Consistent marginals for the spin-½ Heisenberg strip of corner-sharing triangles with pendant spins

Each cell n ∈ ℤ has spins aₙ, bₙ and cₙ of length ½ (ħ = 1), and

H = Σₙ [aₙ·bₙ + bₙ·aₙ₊₁ + 0.5 aₙ·aₙ₊₁ − 0.5 bₙ·cₙ].

Bound the ground-state energy per cell, e, by requiring a cluster's density matrix to look translation invariant.

Gaps and percentages come from the printed, rounded numbers, unless stated otherwise.

On the consecutive sites a₁, b₁, c₁, a₂, b₂, c₂ (written a₁…c₂), sharing each term equally among its copies gives

K = (1/2) (a₁·b₁ + a₂·b₂ + a₁·a₂) + b₁·a₂ − (1/4) (b₁·c₁ + b₂·c₂),

whose translates add up to H. The sectors of K begin at −0.896 for total spin 0 (5 multiplets), −0.94011 for 1 (9), −0.890 for 2 (5) and 0.5 for 3 (1). So e ≥ −0.9402 (bounds are verified and rounded outwards). Averaged over translations, the true state has the same reduced density matrix (marginal) on a₁b₁c₁ and a₂b₂c₂, and minimizing ⟨K⟩ under that condition raises the bound to −0.9119. To see what matters, each row below requires one more operator to have the same mean on all its copies in the cluster. Each was picked for its gain and simplicity, from up to 13 tried at that step.

operator | copies' means in the previous optimal density matrix | e ≥ | part of the full gain so far | lost if only this row is dropped (from unrounded values)
aₙ·cₙ | −0.38, −0.13 | −0.9330 | 25% | 79%
bₙ·cₙ | 0.11, 0.21 | −0.9137 | 94% | 73%
aₙ·bₙ | −0.37, −0.47 | −0.9119 | 100% | 6%

The multipliers of these conditions add terms that cancel between translates. Rounded, they give the certificate

K′ = 0.55 a₁·b₁ + 0.45 a₂·b₂ + b₁·a₂ + 0.5 a₁·a₂ − 0.55 b₁·c₁ + 0.05 b₂·c₂ − 0.15 a₁·c₁ + 0.15 a₂·c₂.

The sectors of K′ begin at −0.895 for total spin 0, −0.9123 for 1, −0.900 for 2 and 0.5 for 3. So e ≥ −0.9123. The last row's −0.9119 uses the multipliers before rounding, in a separate certificate.

On b₁…b₃, equal shares give −1.019, and equal marginals on b₁…b₂ and b₂…b₃ give −0.889.

operator | copies' means in the previous optimal density matrix | e ≥ | part of the full gain so far | lost if only this row is dropped (from unrounded values)
aₙ·bₙ | −0.32, −0.67 | −0.930 | 68% | 25%
bₙ·aₙ₊₁ | −0.43, −0.31 | −0.9137 | 81% | 9%
bₙ·cₙ | 0.222, 0.154 | −0.906 | 87% | 15%
cₙ·bₙ₊₁ | 0.11, 0.23 | −0.895 | 95% | 3%
cₙ·aₙ₊₁ | −0.13, −0.22 | −0.891 | 98% | 3%
bₙ·bₙ₊₁ | 0.200, 0.172 | −0.889 | 100% | 2%

Rounded, the multipliers of these conditions give

K″ = 0.94 a₂·b₂ + 0.06 a₃·b₃ + 0.28 b₁·a₂ + 0.72 b₂·a₃ + 0.5 a₂·a₃ + 0.06 b₁·c₁ − 0.56 b₂·c₂ − 0.08 c₁·b₂ + 0.08 c₂·b₃ + 0.08 c₁·a₂ − 0.08 c₂·a₃ + 0.14 b₁·b₂ − 0.14 b₂·b₃.

The sectors of K″ begin at −0.8888 for total spin ½, −0.8889 for 3/2, −0.739 for 5/2 and 0.5 for 7/2. So e ≥ −0.889.

Matrix-product states of bond dimension χ give e ≤ −0.851 (χ = 2), −0.8683 (χ = 4) and −0.8696 (χ = 8 to 32). The best product state found has −0.5000, so the correlation energy is about 0.3696. The table's three lower bounds impose no condition, equal means for the terms of H, and equal marginals. The gap from the third to −0.8696 is given relative to the correlation energy.

best cluster tried of each length | states | no condition | terms of H | marginals | gap | time
a₁…a₂ | 16 | −1 | −1 | −1 | 35% | 0.03 s
a₁…b₂ | 32 | −0.941 | −0.937 | −0.937 | 18% | 0.04 s
a₁…c₂ | 64 | −0.9402 | −0.935 | −0.9119 | 11% | 0.06 s
b₁…b₃ | 128 | −1.019 | −0.906 | −0.889 | 5.2% | 0.05 s
b₁…c₃ | 256 | −1.007 | −0.906 | −0.884 | 3.9% | 0.07 s
a₁…c₃ | 512 | −0.924 | −0.897 | −0.883 | 3.6% | 0.2 s
b₁…b₄ | 1024 | −0.969 | −0.888 | −0.8748 | 1.4% | 0.3 s
b₁…c₄ | 2048 | −0.961 | −0.888 | −0.8739 | 1.2% | 1 s
a₁…c₄ | 4096 | −0.915 | −0.884 | −0.8739 | 1.2% | 7 s

Hence −0.8739 ≤ e ≤ −0.8696. The lower bound comes from the marginals on a₁…c₄, by a separate certificate that is not printed. On a₁…c₄, operators outside H close 70% of the gap left at −0.884.

uncertified mean | optimum on 6 spins | on 12 | trial state
aₙ·bₙ | −0.486 | −0.437 | −0.430
bₙ·aₙ₊₁ | −0.486 | −0.437 | −0.430
aₙ·aₙ₊₁ | 0.250 | 0.170 | 0.161
bₙ·cₙ | 0.130 | 0.170 | 0.181
aₙ·cₙ | −0.135 | −0.190 | −0.208

The optimum has entropy 1.58 bits on a₁…c₂ but 2.14 on a₁b₁c₁, a drop that no translation-invariant state can have. On a₁…c₄ the drop is 0.83 bits.

With coefficient g on O = bₙ·cₙ, equal marginals within b₁…b₄ and freshly optimized trial states with χ ≤ 16 give:

g | e ≥ | e ≤ | product state | gap | ⟨O⟩ at the optimum | in the trial state
−0.25 | −0.8377 | −0.8282 | −0.4375 | 2.4% | 0.121 | 0.147
−0.5 | −0.8748 | −0.8696 | −0.5000 | 1.4% | 0.170 | 0.181
−0.75 | −0.9206 | −0.9175 | −0.5625 | 0.87% | 0.194 | 0.200
−1 | −0.9712 | −0.9691 | −0.6250 | 0.61% | 0.209 | 0.212
−1.5 | −1.0803 | −1.0791 | −0.7500 | 0.36% | 0.225 | 0.226